Li₃Be¹²⁺ as a kite: a lower bound from the local energy, built term by term

An electron moves around these fixed nuclei, with positions (x, y, z) in bohr:
  1: charge 4 at (0.219, 0, 0)
  2: charge 3 at (−0.285, 0, 0)
  3: charge 3 at (−0.117, 0.168, 0)
  4: charge 3 at (−0.117, −0.168, 0)
E is the ground-state energy. In atomic units, without the constant repulsion between the nuclei, H = −∇²/2 + V, where V is the sum over the nuclei of −(charge)/(distance from the nucleus). Write Δ for ∇².
A variational calculation with many Gaussians gives E ≈ −36.09 (computed). The task is to prove a lower bound without a basis set.

Terms that are alike share a coefficient, and are written as sums:
  Σ is over all the nuclei
  Σ_A is over nucleus 1
  Σ_B is over nucleus 2
  Σ_C is over nuclei 3 and 4
  Σ_K is over the pairs (2, 3) and (2, 4), 0.24 apart
  Σ_L is over the pair (3, 4), 0.34 apart
  Σ_M is over the pairs (1, 3) and (1, 4), 0.38 apart
  Σ_N is over the pair (1, 2), 0.50 apart
  Σ_T is over the triple (2, 3, 4)
  Σ_U is over the triples (1, 2, 3) and (1, 2, 4)
Inside a sum, a, b and d are the electron's distances from the first, second and third nucleus. So |∇a| = 1 and Δa = 2/a, and c = ∇a·∇b is the cosine of the angle between the directions to the two nuclei. Also r² = x² + y² + z².

The local energy of φ = exp(−S) is
  W = Hφ/φ = V + ΔS/2 − |∇S|²/2.
For any state ψ, integration by parts gives ⟨ψ|H − W|ψ⟩ = ∫|∇ψ − ψ∇φ/φ|²/2 ≥ 0, so E ≥ inf W (Barta's inequality). Here S must be finite inside the region. It may have cusps, but no kink across a surface, which would add a delta function to W. W is concave in the coefficients of S, so optimizing them is a convex problem with one constraint for each configuration, and only a few constraints are active. Adding a multiple of f to S changes W at the rate Δf/2 − ∇S·∇f. It can raise the best bound by at most its coefficient times the sum of these rates, weighted by the active constraints' Lagrange multipliers. Limits are for ε → 0⁺. Where W diverges, the constraint is that its leading coefficient is not negative, and the rates are those of that coefficient. The rates use the printed coefficients. Multipliers and optimized values are only computed. The multipliers add up to 1, apart from those where W diverges, and negligible ones are left out. “Proved” means that W ≥ the bound was verified for all configurations by interval arithmetic on boxes, with 1/r as a coordinate far away, and with each pole bounded through its coefficient. Proved bounds are rounded down, and the gaps and their percentages come from the bounds and E as printed.

Start with S = α Σ_A(a) + β Σ_B(a) + γ Σ_C(a), a product of orbitals on all the nuclei. W's poles at the nuclei must not be negative, so α ≥ 4, β ≥ 3 and γ ≥ 3. But far away all the ∇a are parallel, so |∇S|² tends to at least 169, and the best bound is only −169/2. S needs each cusp only near its own nucleus.

Each new term comes from a scan of simple ones, with additive constants sized from the variational calculation. Every candidate in turn is added, with all the coefficients roughly optimized, and one is picked by how close its bound comes to the computed E, with a penalty for a long formula. The other candidates shown are sampled afterwards, favouring those that gain, but leaving out any that beat it or nearly tie. Pairs of the candidates shown are tried too, though some may be skipped. A pair is kept only if it looks clearly better than those tried that include the term picked and have no tiny coefficient. The search also tries dropping a term that it added earlier, or changing any additive constant in it. These tries are reported only when they are adopted.

Round 1. About 340 candidates are tried for a term δf, including these:
  f = Σ_N(ab/(a + b)), Δf = Σ_N(2a/(b(a + b)) + 2b/(a(a + b)) + 2c/(a + b) − 2a(2 + c)/(a + b)² − 2b(2 + c)/(a + b)² + 4ab(1 + c)/(a + b)³).
  f = Σ_K(b/(0.2 + a)), Δf = Σ_K(2/(b(0.2 + a)) − 2b/(a(0.2 + a)²) − 2c/(0.2 + a)² + 2b/(0.2 + a)³).
  f = ln(Σ(exp(−8a))), for which, with m for the sum, ∇m = Σ((−8 exp(−8a))∇a), Δm = Σ((64 − 16/a) exp(−8a)) and Δf = Δm/m − |∇m|²/m².
  f = ln(1.5 Σ_A(exp(−8a)) + Σ_B(exp(−8a)) + Σ_C(exp(−8a))).
  f = ln(Σ_A(exp(−5a)) + 0.7 Σ_B(exp(−5a)) + Σ_C(exp(−5a))).
With all the coefficients optimized again:
  f | best δ | bound
  Σ_N(ab/(a + b)) | 7.5 | −41.4
  Σ_K(b/(0.2 + a)) | −0.71 | −66.5
  ln(Σ(exp(−8a))) | −0.37 | −38.4
  ln(1.5 Σ_A(exp(−8a)) + Σ_B(exp(−8a)) + Σ_C(exp(−8a))) | −0.37 | −38.4
  ln(Σ_A(exp(−5a)) + 0.7 Σ_B(exp(−5a)) + Σ_C(exp(−5a))) | −0.83 | −37.2
Keep ln(Σ_A(exp(−5a)) + 0.7 Σ_B(exp(−5a)) + Σ_C(exp(−5a))), so that S = α Σ_A(a) + β Σ_B(a) + γ Σ_C(a) + δ ln(Σ_A(exp(−5a)) + 0.7 Σ_B(exp(−5a)) + Σ_C(exp(−5a))).
With δ = −0.83, γ = 0.35, β = 1.47 and α = 1.15, E ≥ −37.26 is proved, which leaves a gap of 1.2 to the computed E.
At the optimum, the active constraints are:
  (1) (−0.124, 0, 0.156), 0.22 from nucleus 2: multiplier 0.63
  (2) (−0.35, 0.15, 0), 0.16 from nucleus 2: multiplier 0.18
  (3) (0.32, 0, 0), 0.10 from nucleus 1: multiplier 0.14
  (4) (−0.13, 0.21, 0), 0.044 from nucleus 3: multiplier 0.05

Round 2. About 240 candidates are tried for a term ηf, including these:
  f = ln(Σ_A(exp(−3a)) + Σ_B(exp(−3a)) + 10 Σ_C(exp(−3a))).
  f = ln(Σ_A(exp(−3a)) + Σ_B(exp(−3a)) + 30 Σ_C(exp(−3a))).
  f = Σ_B(√(0.05 + a²)), Δf = Σ_B(3/√(0.05 + a²) − a²/((0.05 + a²)√(0.05 + a²))).
  f = ln(Σ(1/(0.3 + a²))), for which, with m for the sum, ∇m = Σ((−2a/(0.3 + a²)²)∇a), Δm = Σ(8a²/(0.3 + a²)³ − 6/(0.3 + a²)²) and Δf = Δm/m − |∇m|²/m².
With all the coefficients optimized again:
  f | rates at (1), (2), (3), (4) | weighted sum | best η | bound
  ln(Σ_A(exp(−3a)) + Σ_B(exp(−3a)) + 10 Σ_C(exp(−3a))) | −1.1, 6.0, 12, −31 | 0.52 | 0.27 | −37.13
  ln(Σ_A(exp(−3a)) + Σ_B(exp(−3a)) + 30 Σ_C(exp(−3a))) | −1.2, 6.1, 14, −33 | 0.65 | 0.22 | −37.12
  Σ_B(√(0.05 + a²)) | 1.6, 1.5, −5.3, 0.22 | 0.55 | 0.80 | −36.94
  ln(Σ(1/(0.3 + a²))) | −2.7, 1.5, 4.0, −0.78 | −0.91 | −0.61 | −36.86
Keep ln(Σ(1/(0.3 + a²))), so that S = α Σ_A(a) + β Σ_B(a) + γ Σ_C(a) + δ ln(Σ_A(exp(−5a)) + 0.7 Σ_B(exp(−5a)) + Σ_C(exp(−5a))) + η ln(Σ(1/(0.3 + a²))).
With η = −0.6, δ = −0.87, γ = 0.2, β = 1.04 and α = 0.84, E ≥ −36.9 is proved, which leaves a gap of 0.81.
At the optimum, the active constraints are:
  (1) (−0.19, 0, 0.23), 0.25 from nucleus 2: multiplier 0.74
  (2) (−0.11, 0, 0), 0.17 from nuclei 3 and 4: multiplier 0.17
  (3) (0.255, 0, 0), 0.036 from nucleus 1: multiplier 0.05
  (4) (−0.4, 0, 0), 0.12 from nucleus 2: multiplier 0.04
  (5) (ε − 0.117, 0.168, 0), on nucleus 3: εW → γ − 3.22δ − 3 (to three digits), multiplier 0.9

Round 3. About 230 candidates are tried for a term ζf, including these:
  f = Σ_K((a − b)³), Δf = Σ_K(−6a²/b + 30a + 6b²/a − 30b − 12ac + 12bc).
  f = y²/(0.05 + r²), Δf = 2/(0.05 + r²) − 14y²/(0.05 + r²)² + 8r²y²/(0.05 + r²)³.
  f = Σ_M(a/(0.1 + b)), Δf = Σ_M(2/(a(0.1 + b)) − 2a/(b(0.1 + b)²) − 2c/(0.1 + b)² + 2a/(0.1 + b)³).
  f = y²/√(0.02 + r²), Δf = −7y²/((0.02 + r²)√(0.02 + r²)) + 3r²y²/((0.02 + r²)²√(0.02 + r²)) + 2/√(0.02 + r²).
  f = ln(Σ(1/(0.1 + a)²)), for which, with m for the sum, ∇m = Σ((−2/(0.1 + a)³)∇a), Δm = Σ(6/(0.1 + a)⁴ − 4/(a(0.1 + a)³)) and Δf = Δm/m − |∇m|²/m².
With all the coefficients optimized again:
  f | rates at (1), (2), (3), (4), (5) | weighted sum | best ζ | bound
  Σ_K((a − b)³) | −0.19, 0.079, 0.011, 0.93, −0.17 | −0.24 | −0.091 | −36.85
  y²/(0.05 + r²) | 7.2, 16, 8.7, 4.8, 0 | 8.7 | 0.029 | −36.63
  Σ_M(a/(0.1 + b)) | 6.9, 8.4, 76, 1.3, −38 | −24 | −0.0035 | −36.83
  y²/√(0.02 + r²) | 3.0, 5.6, 3.4, 2.4, 0 | 3.4 | 0.068 | −36.64
  ln(Σ(1/(0.1 + a)²)) | 18, −2.3, −200, 15, −17 | −12 | −0.0059 | −36.83
Keep y²/(0.05 + r²), so that S = α Σ_A(a) + β Σ_B(a) + γ Σ_C(a) + δ ln(Σ_A(exp(−5a)) + 0.7 Σ_B(exp(−5a)) + Σ_C(exp(−5a))) + η ln(Σ(1/(0.3 + a²))) + ζy²/(0.05 + r²).
With ζ = 0.03, η = −0.65, δ = −0.88, γ = 0.17, β = 0.99 and α = 0.78, E ≥ −36.66 is proved, which leaves a gap of 0.57.
At the optimum, the active constraints are:
  (1) (−0.13, 0, 0.3), 0.34 from nuclei 2, 3 and 4: multiplier 0.32
  (2) (0.08, 0.24, 0), 0.21 from nucleus 3: multiplier 0.23
  (3) (−0.31, 0.14, 0), 0.14 from nucleus 2: multiplier 0.22
  (4) (−0.11, 0, 0), 0.17 from nuclei 3 and 4: multiplier 0.19
  (5) (0.25, 0, 0), 0.031 from nucleus 1: multiplier 0.02
  (6) (−0.12, 0.187, 0), 0.019 from nucleus 3: multiplier 0.02

Round 4. About 210 candidates are tried for a term κf, including these:
  f = Σ_T(abd/(a + b + d)³).
  f = Σ_N(b/(1 + a)), Δf = Σ_N(2/(b(1 + a)) − 2b/(a(1 + a)²) − 2c/(1 + a)² + 2b/(1 + a)³).
  f = Σ_L(ln(0.2 + (a − b)²)), Δf = Σ_L(4(a − b)/(a(0.2 + (a − b)²)) − 4(a − b)/(b(0.2 + (a − b)²)) + 4(1 − c)/(0.2 + (a − b)²) + 8(a − b)²(c − 1)/(0.2 + (a − b)²)²).
  f = ln(Σ_A(exp(−8a)) + 30 Σ_B(exp(−8a)) + Σ_C(exp(−8a))).
  f = Σ_M(b/(0.2 + a)), Δf = Σ_M(2/(b(0.2 + a)) − 2b/(a(0.2 + a)²) − 2c/(0.2 + a)² + 2b/(0.2 + a)³).
  f = Σ_U(abd/(a + b + d)²).
  f = Σ_L(ln(0.05 + (a − b)²)), Δf = Σ_L(4(a − b)/(a(0.05 + (a − b)²)) − 4(a − b)/(b(0.05 + (a − b)²)) + 4(1 − c)/(0.05 + (a − b)²) + 8(a − b)²(c − 1)/(0.05 + (a − b)²)²).
The rates are left out, because not all their weighted sums are reliable.
With all the coefficients optimized again:
  f | best κ | bound
  Σ_T(abd/(a + b + d)³) | −0.092 | −36.62
  Σ_N(b/(1 + a)) | −0.71 | −36.54
  Σ_L(ln(0.2 + (a − b)²)) | 0.025 | −36.61
  ln(Σ_A(exp(−8a)) + 30 Σ_B(exp(−8a)) + Σ_C(exp(−8a))) | −0.048 | −36.53
  Σ_M(b/(0.2 + a)) | −0.018 | −36.57
  Σ_U(abd/(a + b + d)²) | 0.34 | −36.62
  Σ_L(ln(0.05 + (a − b)²)) | 0.0056 | −36.61
Some of their pairs, including the one that looked best, as κf + νg:
  f | g | best κ, ν | bound
  Σ_N(b/(1 + a)) | ln(Σ_A(exp(−8a)) + 30 Σ_B(exp(−8a)) + Σ_C(exp(−8a))) | −0.62, −0.033 | −36.49
  Σ_L(ln(0.2 + (a − b)²)) | Σ_L(ln(0.05 + (a − b)²)) | 0.012, 0.0042 | −36.60
  Σ_N(b/(1 + a)) | Σ_L(ln(0.05 + (a − b)²)) | −0.97, 0.0071 | −36.44
  ln(Σ_A(exp(−8a)) + 30 Σ_B(exp(−8a)) + Σ_C(exp(−8a))) | Σ_U(abd/(a + b + d)²) | −0.049, 0.44 | −36.52
Keep Σ_N(b/(1 + a)) and Σ_L(ln(0.05 + (a − b)²)), so that S = α Σ_A(a) + β Σ_B(a) + γ Σ_C(a) + δ ln(Σ_A(exp(−5a)) + 0.7 Σ_B(exp(−5a)) + Σ_C(exp(−5a))) + η ln(Σ(1/(0.3 + a²))) + ζy²/(0.05 + r²) + κ Σ_N(b/(1 + a)) + ν Σ_L(ln(0.05 + (a − b)²)).
With ν = 0.007, κ = −1, ζ = 0.008, η = −0.5, δ = −0.8, γ = 0.486, β = 1.685 and α = 0.575, E ≥ −36.46 is proved, which leaves a gap of 0.37.

So far, S = 0.575 Σ_A(a) + 1.685 Σ_B(a) + 0.486 Σ_C(a) − 0.8 ln(Σ_A(exp(−5a)) + 0.7 Σ_B(exp(−5a)) + Σ_C(exp(−5a))) − 0.5 ln(Σ(1/(0.3 + a²))) + 0.008y²/(0.05 + r²) − Σ_N(b/(1 + a)) + 0.007 Σ_L(ln(0.05 + (a − b)²))
gives E ≥ −36.46. The gap is 1.0% of the binding energy, −E.

The search went further. Those steps are left out, as each gained little or was not proved, but they did lead to a better bound. The best one proved is E ≥ −36.42, which leaves a gap of 0.33, and comes from
  S = 0.642 Σ_A(a) + 1.6 Σ_B(a) + 0.44 Σ_C(a) − 0.81 ln(Σ_A(exp(−5a)) + 0.7 Σ_B(exp(−5a)) + Σ_C(exp(−5a))) − 0.55 ln(Σ(1/(0.3 + a²))) + 0.011y²/(0.05 + r²) − 0.9 Σ_N(b/(1 + a)) + 0.006 Σ_L(ln(0.05 + (a − b)²)) + 0.01 Σ_A(1/(0.2 + a²)).